A sum of squares for ten Majorana fermions with seven couplings

The γᵢ are Hermitian, with γᵢγⱼ + γⱼγᵢ = 2δᵢⱼ, and act on 32 states, of both fermion parities. A string is a Hermitian product such as iγ₁γ₂, and squares to 1. Enclose the lowest eigenvalue E₀ of
  (a) H = −2iγ₃γ₄ − 3iγ₅γ₁₀ − iγ₇γ₉ − 2γ₁γ₂γ₅γ₉ − 2γ₁γ₅γ₆γ₈ − 2γ₂γ₇γ₉γ₁₀ − 2γ₃γ₄γ₅γ₇
  (b) H = iγ₃γ₄ − iγ₅γ₁₀ + iγ₇γ₉ + γ₁γ₂γ₅γ₉ − γ₁γ₅γ₆γ₈ + γ₂γ₇γ₉γ₁₀ − γ₃γ₄γ₅γ₇

Bounds are rounded outwards (lower ones down, upper ones up). Unless stated otherwise, percentages come from the rounded numbers as printed.

(a) Giving each term its own lowest eigenvalue, E₀ ≥ −14. The aim is to write the energy as a constant plus squares A†A, whose means cannot be negative. Take
  A₁ = 8 − 3iγ₅γ₁₀ − iγ₇γ₉ − 2γ₁γ₂γ₅γ₉ − 2γ₁γ₅γ₆γ₈ − 2γ₂γ₇γ₉γ₁₀ − 2γ₃γ₄γ₅γ₇
    A₁² = 90 − 48iγ₅γ₁₀ − 16iγ₇γ₉ − 32γ₁γ₂γ₅γ₉ − 32γ₁γ₅γ₆γ₈ − 32γ₂γ₇γ₉γ₁₀ − 32γ₃γ₄γ₅γ₇ − 6γ₅γ₇γ₉γ₁₀ − 4iγ₁γ₅γ₆γ₇γ₈γ₉ − 4iγ₂γ₁₀ + 8γ₂γ₆γ₈γ₉ − 8γ₁γ₅γ₇γ₁₀ + 8γ₁γ₂γ₅γ₆γ₇γ₈γ₉γ₁₀
  A₂ = 3 − 3iγ₁γ₂γ₅γ₇ − 2iγ₂γ₅γ₇γ₉ + iγ₁γ₆γ₈γ₁₀ + 3iγ₁γ₂γ₉γ₁₀ − 2γ₂γ₆γ₈γ₉ + 2γ₁γ₅γ₇γ₁₀
    A₂†A₂ = 40 − 18γ₂γ₆γ₈γ₉ + 24γ₁γ₅γ₇γ₁₀ + 18γ₅γ₇γ₉γ₁₀ + 12iγ₁γ₅γ₆γ₇γ₈γ₉ + 12iγ₂γ₁₀ + 12γ₁γ₂γ₅γ₆γ₇γ₈γ₉γ₁₀
Let W = 3A₁² + A₂†A₂, and compare it with the energy term by term:
operator | coefficient in W | in 48H
iγ₃γ₄ | 0 | −96
iγ₅γ₁₀ | 3·(−48) = −144 | −144
iγ₇γ₉ | 3·(−16) = −48 | −48
γ₁γ₂γ₅γ₉ | 3·(−32) = −96 | −96
γ₁γ₅γ₆γ₈ | 3·(−32) = −96 | −96
γ₂γ₇γ₉γ₁₀ | 3·(−32) = −96 | −96
γ₃γ₄γ₅γ₇ | 3·(−32) = −96 | −96
γ₅γ₇γ₉γ₁₀ | 3·(−6) + 18 = 0 | 0
iγ₁γ₅γ₆γ₇γ₈γ₉ | 3·(−4) + 12 = 0 | 0
iγ₂γ₁₀ | 3·(−4) + 12 = 0 | 0
γ₂γ₆γ₈γ₉ | 3·8 − 18 = 6 | 0
γ₁γ₅γ₇γ₁₀ | 3·(−8) + 24 = 0 | 0
γ₁γ₂γ₅γ₆γ₇γ₈γ₉γ₁₀ | 3·8 + 12 = 36 | 0
1 | 3·90 + 40 = 310 | 0
So 48H = W − 310 − 96iγ₃γ₄ − 6γ₂γ₆γ₈γ₉ − 36γ₁γ₂γ₅γ₆γ₇γ₈γ₉γ₁₀. As ⟨W⟩ ≥ 0 and no string's mean exceeds 1 in size, E₀ ≥ (−310 − 96 − 6 − 36)/48 = −28/3 ≥ −9.3334.

For an upper bound, start from the uniform mixture with iγ₃γ₄ = γ₁γ₅γ₆γ₈ = γ₁γ₂γ₅γ₉ = γ₂γ₇γ₉γ₁₀ = 1. With c = cos θ and s = sin θ, U = exp(iθG/2) has U†PU = cP + i·sPG if P anticommutes with G. Apply U in turn for
  G = γ₁γ₂γ₉γ₁₀, c₁ = 15/17, s₁ = 8/17
  G = iγ₁γ₂γ₃γ₄γ₇γ₉, c₂ = 24/25, s₂ = 7/25
  G = γ₁γ₂γ₅γ₇, c₃ = 24/25, s₃ = 7/25
Only products of the fixed strings have nonzero means in the starting state, so ⟨iγ₃γ₄⟩ = 1, ⟨iγ₅γ₁₀⟩ = s₁c₃ = 192/425, ⟨iγ₇γ₉⟩ = c₁c₂s₃ = 504/2125, ⟨γ₁γ₂γ₅γ₉⟩ = c₁c₂c₃ = 1728/2125, ⟨γ₁γ₅γ₆γ₈⟩ = ⟨γ₂γ₇γ₉γ₁₀⟩ = c₁c₂ = 72/85, ⟨γ₃γ₄γ₅γ₇⟩ = c₁s₂ = 21/85. This gives ⟨H⟩ = −2 − 3·(192/425) − 504/2125 − 2·(1728/2125) − 2·(72/85) − 2·(72/85) − 2·(21/85) = −3868/425 ≤ −9.1011.

Hence −9.3334 ≤ E₀ ≤ −9.1011, a gap of 2.6% of the trial energy's depth below the spectrum's mean (at 0). Numerically (uncertified) E₀ ≈ −9.2710, so the upper bound has 73% of the slack. Of the unrounded lower bound's slack in the ground state, in shares rounded to add up, the squares in turn hold 53%, 16%, and the leftover terms 31%.

(b) Term by term, E₀ ≥ −7. Take
  A₁ = 2 + 3γ₁γ₂γ₅γ₉ − 2iγ₁γ₂γ₅γ₇ − γ₁γ₂γ₃γ₄γ₇γ₉
    A₁†A₁ = 18 + 12γ₁γ₂γ₅γ₉ + 12iγ₇γ₉ − 6γ₃γ₄γ₅γ₇
  A₂ = 9 − 4iγ₅γ₁₀ − 4γ₁γ₅γ₆γ₈ + 4γ₂γ₇γ₉γ₁₀ − 2γ₃γ₄γ₅γ₇
    A₂² = 133 − 72iγ₅γ₁₀ − 72γ₁γ₅γ₆γ₈ + 72γ₂γ₇γ₉γ₁₀ − 36γ₃γ₄γ₅γ₇ − 32γ₁γ₂γ₅γ₆γ₇γ₈γ₉γ₁₀
Let W = 6A₁†A₁ + A₂²:
operator | in W | in 72H
iγ₃γ₄ | 0 | 72
iγ₅γ₁₀ | −72 | −72
iγ₇γ₉ | 6·12 = 72 | 72
γ₁γ₂γ₅γ₉ | 6·12 = 72 | 72
γ₁γ₅γ₆γ₈ | −72 | −72
γ₂γ₇γ₉γ₁₀ | 72 | 72
γ₃γ₄γ₅γ₇ | 6·(−6) − 36 = −72 | −72
γ₁γ₂γ₅γ₆γ₇γ₈γ₉γ₁₀ | −32 | 0
1 | 6·18 + 133 = 241 | 0
So 72H = W − 241 + 72iγ₃γ₄ + 32γ₁γ₂γ₅γ₆γ₇γ₈γ₉γ₁₀. Thus E₀ ≥ (−241 − 72 − 32)/72 = −115/24 ≥ −4.7917.

For an upper bound, start from the uniform mixture with iγ₃γ₄ = γ₁γ₂γ₅γ₉ = γ₂γ₇γ₉γ₁₀ = −1, γ₁γ₅γ₆γ₈ = 1. Apply U in turn for
  G = γ₁γ₂γ₅γ₇, c₁ = 21/29, s₁ = 20/29
  G = γ₁γ₆γ₈γ₁₀, c₂ = 12/13, s₂ = −5/13
  G = iγ₂γ₃γ₄γ₅γ₉γ₁₀, c₃ = 24/25, s₃ = 7/25
Then ⟨iγ₃γ₄⟩ = −1, ⟨iγ₅γ₁₀⟩ = −s₂ = 5/13, ⟨iγ₇γ₉⟩ = −s₁c₃ = −96/145, ⟨γ₁γ₂γ₅γ₉⟩ = −c₁c₂c₃ = −6048/9425, ⟨γ₁γ₅γ₆γ₈⟩ = c₂c₃ = 288/325, ⟨γ₂γ₇γ₉γ₁₀⟩ = −c₂c₃ = −288/325, ⟨γ₃γ₄γ₅γ₇⟩ = c₂s₃ = 84/325. This gives ⟨H⟩ = −1 − 5/13 − 96/145 − 6048/9425 − 288/325 − 288/325 − 84/325 ≤ −4.7191.

Hence −4.7917 ≤ E₀ ≤ −4.7191, a gap of 1.5% of the trial energy's depth below the spectrum's mean (at 0). Numerically E₀ ≈ −4.7417, so the lower bound has 69% of the slack. The squares hold 60%, 40%, and the leftover terms 0%.